Boundary terms in a cluster bound for the infinite-U Hubbard model on the square tube at n = 7/8

Spin-½ electrons move on an infinite one-dimensional lattice with sites A, B, C and D in each cell, and the operators c are projected so that no site is doubly occupied. Each cell's bonds, with the far end's cell offset in brackets, are of two types:
  α (legs): A–A(1), B–B(1), C–C(1), D–D(1), with t = 1
  β (rungs): A–B, A–D, B–C, C–D, with t = 1.5
Each site has four bonds.

  H = −Σ_bonds t T_ij,

with T_ij = Σ_σ (c†_iσ c_jσ + h.c.) and n_i = n_i↑ + n_i↓. There are n = 7/8 electrons per site, or 7/2 per cell, and e is the ground-state energy per site.

Take the cluster A0 B0 A1 B1 C1 D1 A2, with sites numbered 1 to 7 in that order. Sites are named by position, so B1 is site B of cell 1. Which equalities between the means of equivalent operators raise its lower bound on e most, starting from equal weights?

Bounds are rounded outwards (lower ones down, upper ones up), and a tiny safety margin can shift even round values. Gaps and percentages come from the printed numbers.

Averaging a ground state over the lattice's symmetries keeps its energy and gives equivalent terms equal means. All sites are equivalent. So if a cluster operator h has the same total coefficient, for each type of term, as one cell of H − μ Σ n_i, then 4e − 3.5μ = ⟨h⟩, which is at least the lowest level λ of h over all sectors of particle number and Sᶻ. Each bound has its own best μ, and a cluster's means refer to a mixture of the lowest states of h with the right density. The cluster has the bonds α 13 24 37, β 12 34 36 45 56. Equal weights give
  h = −(4/3)(T_13 + T_24 + T_37) − 1.2(T_12 + T_34 + T_36 + T_45 + T_56) − μ[(4/7)(n_1 + n_2 + n_3 + n_4 + n_5 + n_6 + n_7)],
and e ≥ −0.6898 at μ ≈ 5.52. The largest sector has 210 states. Some of the means that should agree are (uncertified)
  T_13 0.344, T_24 0.269, T_37 0.222;
  T_12 0.208, T_34 0.444, T_36 0.309, T_45 0.242, T_56 0.169;
  n_1 0.888, n_2 0.904, n_3 0.737, n_4 0.813, n_5 0.922, n_6 0.909, n_7 0.953.

Upper bounds come from trial states. Uncorrelated sites, filled at random, have energy 0. A Fermi sea with one fixed spin direction on each site (a net spin of 0.44 per site) gives e ≤ −0.5341. Matrix-product states of bond dimension 16 and 40 give e ≤ −0.5340 and −0.5341, the last with Sᶻ = 7/4 per cell. A gap is the distance from a lower bound to −0.5341, relative to the energy 0.5341 gained over the uncorrelated sites.

If operators F and G are equivalent in the lattice, a multiple of F − G may be added to h, and the best one forces ⟨F⟩ = ⟨G⟩. For the five types of operator whose means disagree most, among simple ones on up to three orbitals, imposing just the most violated relation gives
  n_5 n_6 − n_3 n_4, with mean 0.281: e ≥ −0.6652;
  n_6 T_34 − n_3 T_56, with mean 0.275: e ≥ −0.6660;
  T_34 − T_56, with mean 0.275: e ≥ −0.6660;
  n_3 T_67 − n_4 T_23, with mean 0.266: e ≥ −0.6792;
  n_4 T_67 − n_5 T_23, with mean 0.266: e ≥ −0.6792.
Each step below makes such trials and keeps the best, reoptimizing all coefficients. An arrow is a translation, and ~ another symmetry.
step | F | G | their sites | ⟨F⟩, ⟨G⟩ before | both after | lower bound | its rise as a share of the starting gap
1 | n_5 n_6 | n_3 n_4 | C1 D1 ~ A1 B1 | 0.831, 0.550 | 0.668 | −0.6652 | 16%
2 | n_3 T_47 | n_3 T_16 | A1 B1 A2 ~ A1 A0 D1 | −0.058, −0.254 | −0.164 | −0.6613 | 2.5%
3 | n_7 | n_3 | A2 → A1 | 0.954, 0.809 | 0.867 | −0.6297 | 20%
4 | n_1 n_2 | n_4 n_5 | A0 B0 ~ B1 C1 | 0.822, 0.708 | 0.763 | −0.6256 | 2.6%
5 | n_1 n_2 n_5 | n_2 n_3 n_6 | A0 B0 C1 ~ B0 A1 D1 | 0.647, 0.611 | 0.625 | −0.6251 | 0.3%

At step 3 the largest mismatch, 0.208 between n_1 T_36 and n_4 T_12, would have gained 0.0119, against 0.0316 for the one kept. Steps 1, 2, 4 and 5 bring in operators that h did not contain. Rounded to three decimals, the final certificate, at μ = 5, adds to h
  0.671(n_5 n_6 − n_3 n_4) + 0.107(n_3 T_47 − n_3 T_16) + 1.417(n_7 − n_3) + 0.321(n_1 n_2 − n_4 n_5) + 0.112(n_1 n_2 n_5 − n_2 n_3 n_6).
With 0, 1, 2, … electrons the lowest levels are about 0.00, −6.50, −11.58, −15.11, −17.73, −19.07, −20.000, −20.000. The proved minimum gives e ≥ [−20.0001 + 5 × 3.5]/4 ≥ −0.6251.

Optimizing the weights of H's terms imposes 12 relations and gives −0.6251. Whole families, with S_i the spin at i and S_ij = ½ c†_i σ c_j + h.c. (σ being the Pauli matrices), add next to nothing to that. The trials were of T_ij, n_i n_j, S_i·S_j, n_k T_ij, S_k·S_ij, n_k n_i n_j and n_k S_i·S_j, each alone, and of those on two orbitals together.

The gap 0.0910 of the best bound splits among the terms of H by the difference of their uncertified means:
term | coefficient per site | mean in the bound | in the best trial state | part of the gap
T_ij on α bonds | −1 | 0.250 | 0.159 | 0.091
T_ij on β bonds | −1.5 | 0.250 | 0.250 | 0.000

Result: −0.6251 ≤ e ≤ −0.5341, a gap of 17%. The lower bound comes from step 5, as worked above.